Casimir bounds for Cu₈ as a polyhedron of 8 triangles and 2 quadrilaterals

All 8 sites are Cu²⁺ (s = 1/2). H = Σ J Sᵢ·Sⱼ over 16 bonds (model values, cm⁻¹):
J = 30 on 1–2, 1–6, 1–8, 2–3, 2–5, 2–8, 3–4, 3–5, 3–8, 4–5, 4–7, 5–6, 5–7, 6–7, 6–8, 7–8
Bound E₀, the lowest of its 256 energies, by splitting H into solvable pieces.

Bounds are rounded outwards (lower ones down, upper ones up). Gaps, the slack and its shares come from the printed numbers.

If H is a sum of pieces, E₀ is at least the sum of their lowest eigenvalues. S(A) sums the spins on the sites A, so S(A)² = Σ s(s+1) + 2Σ Sᵢ·Sⱼ. Two such spins of sizes a and b, coupled to c (written a ⊗ b → c), have S(A)·S(B) = [c(c+1) − a(a+1) − b(b+1)]/2. Images are under the 4 symmetries generated by (1 4)(2 3)(5 8)(6 7) and (2 6)(3 7).

Minimizing each bond, E₀ ≥ −16×30×(1/2)×(1/2 + 1) = −360. That would need S₅·S(2,3,4,6,7) = −5×0.75 = −3.75, below its minimum −1.75.

A star is a site with some of its neighbours. A linear program shares the couplings among stars:
  15 S₅·S(2,3,4,6,7) ≥ −15×(1/2)×(5/2 + 1) = −26.25; likewise S₈·S(1,2,3,6,7)
  15 S₂·S(1,3,5,8) ≥ −15×(1/2)×(2 + 1) = −22.5; likewise S₃·S(2,4,5,8), S₆·S(1,5,7,8) and S₇·S(4,5,6,8)
  15 S₁·S(2,6,8) ≥ −15×(1/2)×(3/2 + 1) = −18.75; likewise S₄·S(3,5,7)
Pairs in several pieces get their full J: 2×15 = 30 on 1–2, 1–8, 2–3, 2–5, 2–8 (and pairs equivalent by symmetry). So E₀ ≥ −2×26.25 − 4×22.5 − 2×18.75 = −180. No weights do better: ⟨Sᵢ·Sⱼ⟩ = −0.25 on 1–2, 1–6, 2–5, 2–8, 3–4, 3–5, 3–8, 4–7, 5–6, 5–7, 6–8, 7–8; −0.75 on 1–8, 2–3, 4–5, 6–7 obeys all such inequalities at this energy. But it makes S(1,2,8)² = 2.25 + 2×(−2×0.25 − 0.75) = −0.25, below its minimum 0.75.

Adding triangles:
  7.5 S(1,2,8)² ≥ 7.5×(1/2)×(3/2) = 5.625; likewise S(1,6,8)², S(3,4,5)² and S(4,5,7)²
  15 S₂·S(1,5) ≥ −15×(1/2)×(1 + 1) = −15; likewise S₃·S(4,8), S₆·S(1,5) and S₇·S(4,8)
  7.5 S(2,3,5)² ≥ 7.5×(1/2)×(3/2) = 5.625; likewise S(2,3,8)², S(5,6,7)² and S(6,7,8)²
Pairs in several pieces get their full J: 2×15 = 30 on 1–2, 1–8, 2–3, 2–5, 2–8 (and pairs equivalent by symmetry). Subtract the squares' s(s+1) terms, 180×0.75 = 135. So E₀ ≥ 4×5.625 − 4×15 + 4×5.625 − 135 = −150. Bicliques such as S(5,8)·S(2,3,6,7) gain nothing.

S(A)², S(B)² and S(A)·S(B) commute, so mixed pieces are solvable too, bonded or not:
  (45/4) S(2,6)·S(3,4,5,7,8) + (5/2) S(2,6)² + (15/2) S(3,4,5,7,8)² is least at 1 ⊗ 1/2 → 1/2: (45/4)×(−1) + (5/2)×2 + (15/2)×(3/4) = −5/8 [2 images]
  (15/2) S₁·S(2,6,8) + (5/4) S(2,6,8)² is least at 1/2 ⊗ 3/2 → 1: (15/2)×(−5/4) + (5/4)×(15/4) = −75/16 [2 images]
  −(45/4) S₂·S(4,6,7) + (15/8) S(4,6,7)² is least at 1/2 ⊗ 3/2 → 2: −(45/4)×(3/4) + (15/8)×(15/4) = −45/32 [4 images]
  −(15/4) S₁·S(3,5) + (5/8) S(3,5)² is least at 1/2 ⊗ 1 → 3/2: −(15/4)×(1/2) + (5/8)×2 = −5/8 [4 images]
  (15/8) S(1,2,5)² ≥ (15/8)×(1/2)×(3/2) = 45/32; likewise S(1,5,6)², S(3,4,8)² and S(4,7,8)²
  −15 S₅·S(1,8) + (15/4) S(1,8)² is least at 1/2 ⊗ 1 → 3/2: −15×(1/2) + (15/4)×2 = 0 [2 images]
Pairs in several pieces get their full J: 15 + 15/2 + 2×15/4 = 30 on 1–2; 45/4 + 15/4 − 15/4 − 45/4 = 0 on 1–3; 15 + 2×15/4 − 2×15/4 − 15 = 0 on 1–5; 15 + 2×15/2 = 30 on 1–8; 2×45/4 + 2×15/4 = 30 on 2–3; 15 + 45/4 + 15/4 = 30 on 2–5; 15 + 5 + 5/2 − 2×45/4 = 0 on 2–6; 2×45/4 − 2×45/4 = 0 on 2–7; 15 + 45/4 + 5/2 + 5/4 = 30 on 2–8; 2×15 − 2×15 = 0 on 5–8 (and pairs equivalent by symmetry). Subtract the squares' s(s+1) terms, (315/2)×(3/4) = 945/8. So E₀ ≥ −2×5/8 − 2×75/16 − 4×45/32 − 4×5/8 + 4×45/32 − 945/8 = −525/4.

Any state's mean energy bounds E₀ from above. A collinear state with 2, 3, 6, 7 down frustrates 1–8, 2–3, 4–5, 6–7 and gives −12×7.5 + 4×7.5 = −60. In a coupled state Sᵢ acts as gᵢS(A) (projection theorem), with g = 1 at first. Joining A to B adds the energy K times the product S(A)·S(B), where K = Σ J gᵢgⱼ over the bonds between them:
  Align S(2,6) to 1: g = 1/2.
  Align S(3,7) to 1: g = 1/2.
  Align S(5,8) to 1: g = 1/2.
  S(3,7) with S₄, 1 ⊗ 1/2 → 1/2: product (0.75 − 2 − 0.75)/2 = −1, K = 2×30×(1/2) = 30, energy −30; g scales by (2 − 1)/0.75 = 4/3 and −1/3.
  S(3,4,7) with S(5,8), 1/2 ⊗ 1 → 1/2: product (0.75 − 0.75 − 2)/2 = −1, K = 4×30×(1/2)×(2/3) + 30×(−1/3)×(1/2) = 35, energy −35; g scales by (0.75 − 1)/0.75 = −1/3 and 4/3.
  S₁ with S(2,6), 1/2 ⊗ 1 → 1/2: product (0.75 − 0.75 − 2)/2 = −1, K = 2×30×(1/2) = 30, energy −30; g scales by (0.75 − 1)/0.75 = −1/3 and 4/3.
  S(1,2,6) with S(3,4,5,7,8), 1/2 ⊗ 1/2 → 0: product (0 − 0.75 − 0.75)/2 = −0.75, K = 30×(−1/3)×(2/3) + 2×30×(−2/9)×(2/3) + 4×30×(2/3)×(2/3) = 340/9, energy −85/3.
So E₀ ≤ −2×30 − 35 − 85/3 = −370/3, with S = 0.

method | certified E₀ | relative gap to −127.41
16 bonds | ≥ −360.00 | 183%
+ 104 stars | ≥ −180.00 | 41%
+ 8 triangles | ≥ −150.00 | 18%
+ 21 bicliques | ≥ −150.00 | 18%
18 pieces as above | ≥ −131.25 | 3.0%
best mixed pieces found (<0.1 s) | ≥ −130.63 | 2.5%
SDP, ⟨O†O⟩ ≥ 0 for O linear in the spins (11 moments, <0.1 s) | ≥ −202.51 | 59%
SDP, O quadratic (77 moments, <0.1 s) | ≥ −127.57 | 0.13%
collinear | ≤ −60.00 | 53%
coupled | ≤ −123.33 | 3.2%
diagonalization (blocks ≤ 28, <0.1 s) | −127.42 to −127.41 | 0

Uncertified ⟨Sᵢ·Sⱼ⟩, averaged over images, in the ground state (coupled state in brackets): −0.474 (−0.500) on 1–2, −0.048 (0.167) on 1–8, −0.076 (0.111) on 2–3, −0.428 (−0.333) on 2–5, −0.098 (−0.333) on 2–8. The last split's slack, −127.41 + 131.25 = 3.84, divides among its pieces by how far their means in that state (from unrounded correlations) exceed their minima:
piece | mean | minimum | share with images
−3.75 S₁·S(3,5) + 0.625 S(3,5)² | −0.195 | −0.625 | 45%
−11.25 S₂·S(4,6,7) + 1.875 S(4,6,7)² | −1.164 | −45/32 | 25%
11.25 S(2,6)·S(3,4,5,7,8) + 2.5 S(2,6)² + 7.5 S(3,4,5,7,8)² | −0.39 | −0.625 | 12%
1.875 S(1,2,5)² | 1.51 | 45/32 | 11%
7.5 S₁·S(2,6,8) + 1.25 S(2,6,8)² | −4.55 | −4.6875 | 7%
−15 S₅·S(1,8) + 3.75 S(1,8)² | 0.002 | 0 | <0.5%

Diagonalization finds S = 0 for the ground state. It puts other total spins, led by 1, above −100.34, so at least 27.07 cm⁻¹ higher.